A one-dimensional mixture of three Bose gases and two Fermi gases with contact repulsion

Spinless particles fill an infinite line, with ħ = 1, total density 1 and pair potentials λc δ(x − x′). We bound the ground-state energy per particle, E, at λ = 0.02, 0.1, 1 and 5.

Species | Density | Mass | c with A | c with B | c with C | c with D | c with E
A (boson) | 0.1 | 1 | 4 | 2 | 4 | 0 | 4
B (boson) | 0.1 | 1 | 2 | 2 | 1 | 0 | 2
C (boson) | 0.3 | 0.5 | 4 | 1 | 4 | 1 | 1
D (fermion) | 0.1 | 4 | 0 | 0 | 1 | – | 5
E (fermion) | 0.4 | 1 | 4 | 2 | 1 | 5 | –

Bounds on E and e(γ) are rounded outwards (lower ones down, upper ones up). Gaps come from the printed numbers.

A Lieb–Liniger gas of density n, inverse mass μ and coupling g has the energy density μn³e(γ)/2, with γ = g/(μn). Here e rises from γ at weak coupling to π²/3, and is enclosed from its integral equation, at the unrounded γ. The lowest state of any symmetry is bosonic, so this is a lower bound for any set of species that share μ and g. Split H into such pieces, where the μ's of those that hold a species add to at most its 1/mass, and the g's of those that hold a pair to at most its λc. The pieces' energies add to a lower bound. Like fermions never meet, so their coupling counts as ∞.

λ | Piece | n | μ | g | γ | e(γ) ≥ | Energy
0.02 | ABCE | 0.9 | 0.013 | 0.02 | 1.71 | 0.94471 | 0.00448
0.02 | ABE | 0.6 | 0.0063 | 0.02 | 5.29 | 1.8155 | 0.00124
0.02 | AC | 0.4 | 0.9807 | 0.04 | 0.102 | 0.088822 | 0.00279
0.02 | CD | 0.4 | 0.11 | 0.02 | 0.455 | 0.33774 | 0.00119
0.02 | DE | 0.5 | 0.018 | 0.1 | 11.1 | 2.3836 | 0.00268
0.02 | D | 0.1 | 0.122 | ∞ | ∞ | 3.2898 | 0.00020
0.02 | E | 0.4 | 0.9627 | ∞ | ∞ | 3.2898 | 0.10135
So E ≥ 0.1139. Unused coupling: AC 0.02, AE 0.04.
0.1 | ABCE | 0.9 | 0.063 | 0.1 | 1.76 | 0.9651 | 0.0222
0.1 | ABE | 0.6 | 0.031 | 0.1 | 5.38 | 1.828 | 0.0061
0.1 | AC | 0.4 | 0.906 | 0.2 | 0.552 | 0.3973 | 0.0115
0.1 | CD | 0.4 | 0.17 | 0.078 | 1.15 | 0.7091 | 0.0039
0.1 | DE | 0.5 | 0.08 | 0.5 | 12.5 | 2.461 | 0.0123
0.1 | C | 0.3 | 0.861 | 0.022 | 0.0852 | 0.07509 | 0.0009
0.1 | E | 0.4 | 0.826 | ∞ | ∞ | 3.289 | 0.0869
So E ≥ 0.143. Unused coupling: AC 0.1, AE 0.2, CD 0.022.
1 | ABCE | 0.9 | 0.45 | 1 | 2.47 | 1.202 | 0.1972
1 | ABE | 0.6 | 0.21 | 1 | 7.94 | 2.140 | 0.0485
1 | AC | 0.4 | 0.25 | 0.75 | 7.50 | 2.096 | 0.0168
1 | AE | 0.5 | 0.09 | 1.25 | 27.8 | 2.865 | 0.0161
1 | DE | 0.5 | 0.25 | 5 | 40.0 | 2.984 | 0.0466
1 | C | 0.3 | 1.3 | 2.25 | 5.77 | 1.886 | 0.0331
So E ≥ 0.358. Unused coupling: AC 2.25, AE 0.75, CD 1.
5 | ABCE | 0.9 | 0.98 | 5 | 5.67 | 1.872 | 0.669
5 | ABE | 0.6 | 0.0199 | 5 | 419 | 3.258 | 0.007
5 | CD | 0.4 | 0.25 | 5 | 50.0 | 3.042 | 0.024
5 | A | 0.1 | 0.0001 | 10 | 1.00×10⁶ | 3.288 | 2×10⁻⁷
5 | C | 0.3 | 0.77 | 10 | 43.3 | 3.006 | 0.031
5 | E | 0.4 | 0.0001 | ∞ | ∞ | 3.289 | 0.00001
So E ≥ 0.73. Unused coupling: AC 15, AE 10, DE 25.

From above, a group of species shares one Lieb–Liniger wavefunction, with μ averaged over its particles and g over its pairs. Groups that overlap are independent, and add the mean field λc n n′ for each two of their species. Separate domains divide the line; n is then the density inside one, and its energy is weighted by its share.

λ | Group | Domain (share) | n | μ | g | γ | e(γ) ≤ | Energy
0.02 | AC | 1 (1) | 0.4 | 1.75 | 0.08 | 0.114 | 0.09874 | 0.00553
0.02 | B | 1 (1) | 0.1 | 1 | 0.04 | 0.400 | 0.3030 | 0.00015
0.02 | D | 1 (1) | 0.1 | 0.25 | ∞ | ∞ | 3.290 | 0.00041
0.02 | E | 1 (1) | 0.4 | 1 | ∞ | ∞ | 3.290 | 0.10528
Mean field adds 0.01280, so E ≤ 0.1242.
0.1 | AC | 1 (1) | 0.4 | 1.75 | 0.4 | 0.571 | 0.4091 | 0.0229
0.1 | B | 1 (1) | 0.1 | 1 | 0.2 | 2.00 | 1.051 | 0.0005
0.1 | D | 1 (1) | 0.1 | 0.25 | ∞ | ∞ | 3.290 | 0.0004
0.1 | E | 1 (1) | 0.4 | 1 | ∞ | ∞ | 3.290 | 0.1053
Mean field adds 0.0640, so E ≤ 0.194.
1 | AB | 1 (0.22) | 10/11 | 1 | 2.5 | 2.75 | 1.285 | 0.1062
1 | D | 1 (0.22) | 5/11 | 0.25 | ∞ | ∞ | 3.290 | 0.0085
1 | C | 2 (0.78) | 5/13 | 2 | 4 | 5.20 | 1.802 | 0.0800
1 | E | 2 (0.78) | 20/39 | 1 | ∞ | ∞ | 3.290 | 0.1730
Mean field adds 0.1538, so E ≤ 0.522.
5 | AB | 1 (0.22) | 10/11 | 1 | 12.5 | 13.8 | 2.521 | 0.208
5 | D | 1 (0.22) | 5/11 | 0.25 | ∞ | ∞ | 3.290 | 0.008
5 | C | 2 (0.78) | 5/13 | 2 | 20 | 26.0 | 2.840 | 0.126
5 | E | 2 (0.78) | 20/39 | 1 | ∞ | ∞ | 3.290 | 0.173
Mean field adds 0.769, so E ≤ 1.29.

Method | λ = 0.02 | λ = 0.1 | λ = 1 | λ = 5
E ≥, pieces of one species (0.04 s per λ) | 0.1091 | 0.119 | 0.162 | 0.18
E ≥, pieces of up to two species (0.1 s) | 0.1123 | 0.135 | 0.292 | 0.46
E ≥, pieces of up to three species (0.2 s) | 0.1137 | 0.142 | 0.329 | 0.61
E ≥, pieces of up to four species (0.3 s) | 0.1139 | 0.143 | 0.358 | 0.73
E ≥, pieces of up to five species (0.3 s) | 0.1139 | 0.143 | 0.358 | 0.73
E ≤, all independent | 0.1244 | 0.196 | 0.923 | 3.99
E ≤, one group | 2.0151 | 2.016 | 2.016 | 2.02
E ≤, all apart | 0.2809 | 0.443 | 1.042 | 1.58
E ≤, best grouping | 0.1242 | 0.194 | 0.522 | 1.29
best gap/upper bound | 8.3% | 26% | 31% | 43%